Ising model on the triangular bilayer, with J₁, J₁′, J₂ and Y

The infinite triangular bilayer consists of the integer points (x, y, z) with z = 0 or 1, with metric R² = x² + xy + y² + z². Each site has a spin σ = ±1, and H = Σ J σᵢσⱼ + Σ Y σᵢσⱼσₖσₗ, counting each pair once, with couplings labelled by symmetry class. Y acts on every image of the tetrahedron (0,0,0), (1,0,0), (0,1,0), (0,0,1) (6 per site).

class | R² | example | pairs per site
1 | 1 | (0,0,0) to (1,0,0), Δz = 0 | 3
1′ | 1 | (0,0,0) to (0,0,1), Δz = ±1 | 1/2
2 | 2 | (0,0,0) to (1,0,1) | 3

Bound the ground-state energy per site, E₀, for (J₁, J₁′, J₂, Y) = (3, −1, −2, 1), (3, 2, −1, −1), (3, 2, 2, −1) and (−2, 2, 1, −1).

With spatial averages C = ⟨σᵢσⱼ⟩ and U = ⟨σᵢσⱼσₖσₗ⟩, the energy per site is E = 3J₁C₁ + (1/2)J₁′C₁′ + 3J₂C₂ + 6YU. An inequality that holds in every state of a small cluster can be averaged over all the cluster's symmetry images. That makes it a linear constraint on these moments in any configuration, periodic or not. Below, a, b, c, … are the values on a cluster's sites, in order, and brackets give the classes of their pairs. Each step adds a constraint that the last optimum violates, and minimizes E again. The steps were picked from a wider search, with the final certificate known.

For (3, −1, −2, 1), E = 9C₁ − (1/2)C₁′ − 6C₂ + 6U. Term by term, E ≥ −43/2 at the moments (C₁, C₁′, C₂, U) = (−1, 1, 1, −1).
On the triangle a (0,0,0), b (0,1,0), c (1,0,1) [ab in class 1; ac, bc in 2], ⟨(a+b−c)²⟩ = 3 + 2C₁ − 4C₂ ≥ 1, as the sum is odd, so L₁ = 1 + C₁ − 2C₂ ≥ 0. It was −2 at the last optimum; now linear programming gives E ≥ −31/2 at (−1, 1, 0, −1).
On the equilateral triangle a (0,0,0), b (1,0,0), c (0,1,0) [all pairs in class 1], (a+b+c)² ≥ 1 gives L₂ = 1 + 3C₁ ≥ 0. It was −2; now E ≥ −23/2 at (−1/3, 1, 1/3, −1).
On (0,0,0), (1,0,0), (0,0,1) [ab in 1; ac in 1′; bc in 2], (a+b−c)² ≥ 1 gives L₃ = 1 + C₁ − C₁′ − C₂ ≥ 0. It was −2/3; now E ≥ −67/6 at (−1/3, 1/3, 1/3, −1).
On a (0,0,0), b (1,0,0), c (0,1,0), d (0,0,1), e (1,0,1) [ab, ac, bc, de in 1; ad, be in 1′; ae, bd, cd, ce in 2], ⟨(a+b+c−d−e)²⟩ = 5 + 8C₁ − 4C₁′ − 8C₂ ≥ 1, so L₄ = 1 + 2C₁ − C₁′ − 2C₂ ≥ 0. It was −2/3; now E ≥ −65/6 at (−1/3, −1/3, 1/3, −1).
On the tetrahedron a (0,0,0), b (1,0,0), c (0,1,0), d (0,0,1) [ab, ac, bc in 1; ad in 1′; bd, cd in 2; abcd in U], ⟨(1−a)(1+b)(1+c)(1−d) + (1+a)(1−b)(1−c)(1+d)⟩ = 2 − 2C₁ + 2C₁′ − 4C₂ + 2U, so L₅ = 1 − C₁ + C₁′ − 2C₂ + U ≥ 0. It was −2/3; now E ≥ −10 at (−1/3, 0, 1/6, −1).
On the sites of L₅, ⟨(1−a)(1−b)(1−c)(1−d) + (1+a)(1+b)(1+c)(1+d)⟩ = 2 + 6C₁ + 2C₁′ + 4C₂ + 2U, so L₆ = 1 + 3C₁ + C₁′ + 2C₂ + U ≥ 0. It was −2/3; now E ≥ −91/10 at (−1/5, 1/5, 1/5, −1).
On a (0,0,0), b (1,0,0), c (0,1,0), d (0,0,1), e (1,0,1), add these lines, whose means follow the arrows:
  de → C₁
  abcd + abce → 2U
Over 2⁵ states the least sum is −1, so L₇ = 1 + C₁ + 2U ≥ 0. It was −6/5; now E ≥ −41/6 at (−1/3, −1/3, 1/3, −1/3).
The certificate is E + 41/6 = (35/24)L₂ + (7/4)L₄ + (5/4)L₅ + (19/8)L₇, in which no term is negative. From above, a search of periodic cells suggests σ = +1 only where x − y − z ≡ 0 mod 3 (6-site cell). Per cell 12 of 18, 2 of 3 and 6 of 18 pairs are antiparallel, which matches the optimum, so E₀ = −41/6.
Relative to the ordering energy (a uniformly random configuration’s energy minus this one’s), 41/6, the gap went 215%, 127%, 68%, 63%, 59%, 46%, 33%, 0, and dropping one constraint reopens it to 4.9% (L₄) or 33% (L₇). Dropping just L₂ or L₅ costs nothing. The simpler choice of σ = −1 only where y ≡ 0 mod 2 (4-site cell) has moments (−1/3, 1, −1/3, −1/3), so the certificate's nonzero term is L₅ = 8/3, and it lies (5/4)·(8/3) = 10/3 above the lower bound.

For (3, 2, −1, −1), E = 9C₁ + C₁′ − 3C₂ − 6U. With L₁ to L₇, E ≥ −11 at (−1/3, −1, 1/3, 1).
On the sites of L₅, ⟨(1−a)(1−b)(1−c)(1+d) + (1+a)(1+b)(1+c)(1−d)⟩ = 2 + 6C₁ − 2C₁′ − 4C₂ − 2U, so L₈ = 1 + 3C₁ − C₁′ − 2C₂ − U ≥ 0. It was −2/3; now E ≥ −10 at (−1/3, −1, 0, 1).
On the tetrahedron a (0,0,0), b (1,0,0), c (0,1,0), d (0,0,1), add:
  −bc → −C₁
  ad → C₁′
  −abcd → −U
Over 2⁴ states the least sum is −1, so L₉ = 1 − C₁ + C₁′ − U ≥ 0. It was −2/3; now E ≥ −25/3 at (−1/3, −1/3, −1/3, 1).
On the sites of L₄, ⟨(a+b+c+d+e)²⟩ = 5 + 8C₁ + 4C₁′ + 8C₂ ≥ 1, so L₁₀ = 1 + 2C₁ + C₁′ + 2C₂ ≥ 0. It was −2/3; now E ≥ −37/5 at (−1/5, −1/5, −1/5, 1).
On the sites of L₇, add:
  de → C₁
  −(abcd + abce) → −2U
Over 2⁵ states the least sum is −1, so L₁₁ = 1 + C₁ − 2U ≥ 0. It was −6/5; now E ≥ −7 at (−1/3, −1, 1/3, 1/3).
The certificate is E + 7 = (3/2)L₁ + (3/2)L₂ + 3L₁₁ + (1 + C₁′). Take σ = −1 only where y + z ≡ 0 mod 2 (4-site cell). Per cell 8 of 12, 2 of 2 and 4 of 12 pairs are antiparallel, which matches the optimum, so E₀ = −7.
Relative to the ordering energy, 7, the gap went 57%, 43%, 19%, 5.7%, 0, and dropping one constraint reopens it to 5.7% (L₁₁). Dropping just L₁ or L₂ costs nothing. For general couplings the multipliers are −3J₂/2 on L₁, (2J₁ + J₂ + 2Y)/2 on L₂, −3Y on L₁₁ and J₁′/2 on (1 + C₁′). Varying J₁′ alone, the proof holds for J₁′ ≥ 0.

For (3, 2, 2, −1), E = 9C₁ + C₁′ + 6C₂ − 6U. With L₁ to L₁₁, E ≥ −8 at (−1/3, 1, −2/3, 1/3).
On the sites of L₁, (a+b+c)² ≥ 1 gives L₁₂ = 1 + C₁ + 2C₂ ≥ 0. It was −2/3; now E ≥ −20/3 at (−1/3, 1/3, −1/3, 1/3).
The certificate is E + 20/3 = (2/3)L₂ + L₁₀ + 3L₁₁ + 2L₁₂. Take σ = −1 only at (0,0,0), (0,1,0), (0,0,1), with periods (1,1,0), (−1,2,0) (6-site cell). Per cell 12 of 18, 1 of 3 and 12 of 18 pairs are antiparallel, which matches the optimum, so E₀ = −20/3.
Relative to the ordering energy, 20/3, the gap went 20%, 0, and dropping one constraint reopens it to 50% (L₁₁) or 20% (L₁₂). Dropping just L₂ or L₁₀ costs nothing. For general couplings the multipliers are (6J₁ − J₁′ − 3J₂ + 6Y)/6 on L₂, J₁′/2 on L₁₀, −3Y on L₁₁ and (3J₂ − J₁′)/2 on L₁₂. Varying J₂ alone, the proof holds for 2/3 ≤ J₂ ≤ 10/3. Below 2/3 the structure is beaten by σ = −1 only where y + z ≡ 0 mod 2 (4-site cell), with moments (−1/3, −1, 1/3, 1/3).

For (−2, 2, 1, −1), E = −6C₁ + C₁′ + 3C₂ − 6U. With L₁ to L₁₂, E ≥ −14 at (1, 1, −1, 1).
On the sites of L₅, ⟨(1−a)(1+b)(1+c)(1+d) + (1+a)(1−b)(1−c)(1−d)⟩ = 2 − 2C₁ − 2C₁′ + 4C₂ − 2U, so L₁₃ = 1 − C₁ − C₁′ + 2C₂ − U ≥ 0. It was −4; now E ≥ −8 at (1, 1, 1, 1).
The certificate is E + 8 = (5/2)L₉ + (3/2)L₁₃ + 2(1 − C₁) + 2(1 − U). Take σ = +1 everywhere. Per cell 0 of 6, 0 of 1 and 0 of 6 pairs are antiparallel, which matches the optimum, so E₀ = −8.
Relative to the ordering energy, 8, the gap went 75%, 0, and dropping one constraint reopens it to 63% (L₉) or 75% (L₁₃). As C₂ = 1 + (1/2)L₉ + (1/2)L₁₃ − (1 − C₁) − (1 − U), and C₂ ≤ 1 always, any configuration within ε of E₀ has 1 − (1/2)ε ≤ C₂ ≤ 1.

The searches whose results were kept took 1 s.